Replacing the long-range repulsion in a C₁₂H₁₀ hydrocarbon with one square and one hexagon by a short-range lower bound

The molecule is C₁₂H₁₀, with the SMILES C=C1C=CC1=C1C=CC=CC1=C. Its 12 carbons, numbered in that order, have one π orbital each, and the 13 bonds are 1–2–…–12, 2–5 and 6–11. The Hamiltonian is H = −Σ tᵢⱼhᵢⱼ + U Σ nᵢ↑nᵢ↓ + Σ Vᵢⱼ(nᵢ − 1)(nⱼ − 1), where hᵢⱼ = Σσ (c†ᵢσ cⱼσ + h.c.) hops along a bond. The hopping tᵢⱼ is 2.6 eV on 1–2, 3–4, 5–6, 7–8, 9–10 and 11–12, and 2.2 eV on the other bonds, with U = 11.26 eV. The geometry is idealized as flat, with bonds of 1.4 Å, regular rings and radial bonds from the rings; 2–5–6–11 is trans. The last sum has each pair of atoms once. At r Å apart, Vᵢⱼ is Ohno's form U/√(1 + (Ur/14.4)²) rounded to 0.01 eV, which at the shortest distances gives 7.59 eV at 1.40 Å, 6.11 eV at 1.98 Å and 5.25 eV at 2.425 Å.

E₀ is the lowest energy of this finite Pariser–Parr–Pople model with 12 π electrons. How much of the repulsion can a short-range model keep, while staying below it as an operator?

Bounds are rounded outwards (lower ones down, upper ones up), and the uniform repulsion W is rounded down. Errors come from the printed numbers.

Up to one-body terms the repulsion is ½Σᵢⱼ Vᵢⱼnᵢnⱼ, with Vᵢᵢ = U. Some of its rows are:
atom 1: 11.26, 7.59, 4.99, 3.98, 4.99, 3.98, 4.06, 2.99, 2.46, 2.44, 2.93, 2.61
atom 2: 7.59, 11.26, 7.59, 6.11, 7.59, 4.99, 4.30, 3.08, 2.65, 2.79, 3.60, 3.30
atom 3: 4.99, 7.59, 11.26, 7.59, 6.11, 3.98, 3.24, 2.50, 2.28, 2.50, 3.24, 3.31
atom 4: 3.98, 6.11, 7.59, 11.26, 7.59, 4.99, 3.60, 2.79, 2.65, 3.08, 4.30, 4.70
atom 5: 4.99, 7.59, 6.11, 7.59, 11.26, 7.59, 5.25, 3.67, 3.28, 3.67, 5.25, 4.68
atom 6: 3.98, 4.99, 3.98, 4.99, 7.59, 11.26, 7.59, 5.25, 4.68, 5.25, 7.59, 5.25

Put xᵢ = nᵢ − 1, so that Σxᵢ = 0; all eigenvalues below are on such neutral vectors. If V − W is positive semidefinite on them, dropping ½x·(V − W)x can only lower the energy. This is Onsager's argument, and it leaves the repulsion W and a one-body potential. The simpler model's ground state, tried in the full H, also gives an upper bound. A uniform on-site W can be as large as V's least eigenvalue, 1.612 eV, whose charge pattern is (0.09, −0.32, 0.17, −0.20, 0.45, −0.52, 0.27, −0.19, 0.18, −0.22, 0.39, −0.10). With W = 1.61 eV, the dropped term's mean in H's numerical ground state is spread over V's eigenvectors as follows.

eigenvalue v | ⟨x²⟩ along it | ½(v − 1.61)⟨x²⟩
1.612 | 0.7318 | 0.001
1.972 | 0.6456 | 0.117
2.646 | 0.5989 | 0.310
2.862 | 0.5570 | 0.349
3.479 | 0.5359 | 0.501
4.227 | 0.4670 | 0.611
5.603 | 0.2847 | 0.568
7.839 | 0.1843 | 0.574
8.959 | 0.1770 | 0.650
12.056 | 0.1298 | 0.678
20.830 | 0.0600 | 0.577

A small semidefinite program then chooses, for each of three ranges, a W that is positive semidefinite on neutral vectors and makes that mean nearly least, and V − W ⪰ 0 is checked exactly after rounding. The longest-ranged W is not shown. The table has each entry where some W isn't 0.

atom or pair | V | W on-site | W up to one bond
1 | 11.26 | 5.70 | 5.62
2 | 11.26 | 0.17 | 3.27
3 | 11.26 | 3.33 | 4.39
4 | 11.26 | 1.94 | 3.67
5 | 11.26 | 1.71 | 3.84
6 | 11.26 | 0.99 | 3.87
7 | 11.26 | 2.39 | 3.82
8 | 11.26 | 1.85 | 5.06
9 | 11.26 | 1.63 | 5.40
10 | 11.26 | 2.77 | 3.78
11 | 11.26 | 0.51 | 4.05
12 | 11.26 | 5.20 | 5.09
1–2 | 7.59 | 0 | 1.29
2–3 | 7.59 | 0 | 0.71
2–5 | 7.59 | 0 | 0.78
3–4 | 7.59 | 0 | 1.06
4–5 | 7.59 | 0 | 0.96
5–6 | 7.59 | 0 | 1.14
6–7 | 7.59 | 0 | 1.06
6–11 | 7.59 | 0 | 1.24
7–8 | 7.59 | 0 | 1.34
8–9 | 7.59 | 0 | 2.09
9–10 | 7.59 | 0 | 1.51
10–11 | 7.59 | 0 | 1.01
11–12 | 7.59 | 0 | 1.54

Each interacting model's energy is certified by Barta's inequality in Lieb's cone of spin-reflection-positive states, in about 15 s. The best determinant found, which breaks spin symmetry with |n↑ − n↓| up to 0.48, gives −25.098 eV, which is 1.876 eV above the last row's upper bound. Errors are measured from that bound, as shares of this correlation energy.

W | largest eigenvalue of V − W | dropped term's mean in H's state | Σ⟨nᵢ↑nᵢ↓⟩ in the simpler model | E₀ ≥ | E₀ ≤ | lower bound's error
none (Hartree) | 20.83 | 8.455 | 3.00 | −37.372 | −24.713 | 554%
uniform on-site | 19.22 | 4.936 | 2.67 | −32.808 | −25.822 | 311%
on-site | 18.75 | 3.547 | 2.48 | −31.132 | −26.189 | 222%
up to one bond | 14.23 | 1.760 | 2.37 | −28.910 | −26.761 | 103%
up to two bonds | 6.61 | 0.668 | 2.25 | −27.680 | −26.932 | 38%
all of V | 0.00 | 0.000 | 2.19 | −26.975 | −26.974 | –

Cutting V off in the fluctuations x, while keeping the one-body potential, isn't safe. Taking U alone or U and the bonds' Vᵢⱼ as W leaves least eigenvalues of −9.65 and −11.39 eV in V − W, and gives energies of about −15.727 and −40.760 eV, the first of which is above E₀.